Entropy of a four-state model with exclusions up to second neighbours on the square lattice

Each site of the infinite square lattice is in one of the states a, b, c, d. Nearest neighbours may not form the pairs ad, bd or cc, and diagonal neighbours may not form the pairs ab, ad, bb, cc or dd, in either order. All allowed configurations have weight 1. Bound κ = lim Z^(1/N), where Z sums these weights on a rectangle of N sites with free boundaries. The entropy per site is ln κ.

Bounds are rounded outwards (lower ones down, upper ones up), and the gaps between them come from the printed numbers.

Let λₙ and μₙ be the growth factors of Z per row on an open strip and on a cylinder, with rows of n sites. Building Z column by column instead uses a matrix S that is symmetric, because the weights are mirror symmetric. Rayleigh's principle for S, with half of a strip as trial vector, gives κ^(n−m) ≥ λₙ/λₘ for odd m < n, and tr Sⁿ gives κⁿ ≤ μₙ for even n (Calkin–Wilf).

Each growth factor is the top eigenvalue of a transfer matrix T. Rows equivalent under spatial symmetry form one class, as do those joined by a slash, which continue alike. Entry (i, j) sums the weights of all rows of class j that can follow one of class i. Rows that are forbidden, or that nothing can follow, are left out.

Strip of 1, on a/b, c, d: T = [2 1 0; 2 0 1; 0 1 1] has the characteristic factor x³ − 3x² − x + 4, so λ₁ ≈ 2.8608.
Strip of 2, on aa, ab, ac: T = [1 0 2; 0 0 1; 1 1 0] has the characteristic factor x³ − x² − 3x + 1, so λ₂ ≈ 2.1701. Closing it changes nothing, so μ₂ = λ₂.
Strip of 3, on aaa, aab/bab, aac, aba, aca, cac: T = [1 0 2 0 1 1; 0 0 0 0 1 0; 1 0 1 0 0 0; 0 0 0 0 0 1; 1 3 0 0 0 0; 1 0 0 1 0 0] maps (23, 4, 12, 3, 12, 9) to (68, 12, 35, 9, 35, 26), so 26/9 ≤ λ₃ ≤ 9/3. Numerically, λ₃ ≈ 2.9383.
Cylinder of 3, on aaa, aac: T = [1 3; 1 0], so μ₃ = (1 + √13)/2 ≈ 2.3028.
Strip of 4, on aaaa, aaab, aaac, aaba/abab, aaca, acac, baac, caac: T = [1 0 2 0 2 2 0 1; 0 0 0 0 1 1 0 0; 1 0 1 0 1 0 0 0; 0 0 0 0 0 1 0 0; 1 1 1 0 0 0 1 0; 1 1 0 2 0 0 0 0; 0 0 0 0 1 0 0 0; 1 0 0 0 0 0 0 0] maps (35, 7, 18, 3, 16, 12, 4, 9) to (136, 28, 69, 12, 64, 48, 16, 35), so 69/18 ≤ λ₄ ≤ 16/4. Numerically, λ₄ ≈ 3.9133.
Cylinder of 4, on aaaa, aaab/abab, aaac, acac: T = [1 0 4 2; 0 0 0 1; 1 0 1 0; 1 3 0 0] has the characteristic factor x⁴ − 2x³ − 8x² + 8x + 9, so μ₄ ≈ 3.4294.

Each eigenvalue lies between a Rayleigh quotient and the largest ratio (Tv)ᵢ/vᵢ of a positive vector (Collatz–Wielandt), and what follows uses those enclosures unrounded, or the exact values. The table takes the best m, and gives the least gap so far in ln κ over the entropy, Δ ≈ 0.297 per site.
n | m | κ ≥ | κ ≤ | gap/Δ | time
2 | 1 | 0.7585 | 1.4732 | 224% | <0.01 s
3 | 1 | 1.0134 | – | 126% | <0.01 s
4 | 3 | 1.3318 | 1.3609 | 7.3% | <0.01 s
5 | 3 | 1.3391 | – | 5.4% | <0.01 s
6 | 5 | 1.3438 | 1.3484 | 1.2% | 0.04 s
7 | 5 | 1.3450 | – | 0.85% | 0.04 s
8 | 7 | 1.34542 | 1.34644 | 0.26% | 1 s
9 | 7 | 1.34577 | – | 0.17% | 1 s

Parity matters here: λ₃/λ₂ = 1.3540 exceeds κ and μ₃^(1/3) = 1.321 is below κ. The trial vector may also weight the states a, b, c, d along each side of the strip: (2, 0, 1, 0) lifts √(λ₃/λ₁) from 1.0134 to 1.3429, and (6, 1, 3, 4) lifts √(λ₅/λ₃) from 1.33919 to 1.34578.

Altogether 1.34578 ≤ κ ≤ 1.34644, so 0.29697 ≤ ln κ ≤ 0.29747. With activities exp(∓0.05) for state a, μ₈ gives κ ≤ 1.29019 and κ ≤ 1.40535. By convexity, with κ ≥ 1.34578, its share ρ of the sites obeys 0.843 ≤ ρ ≤ 0.867.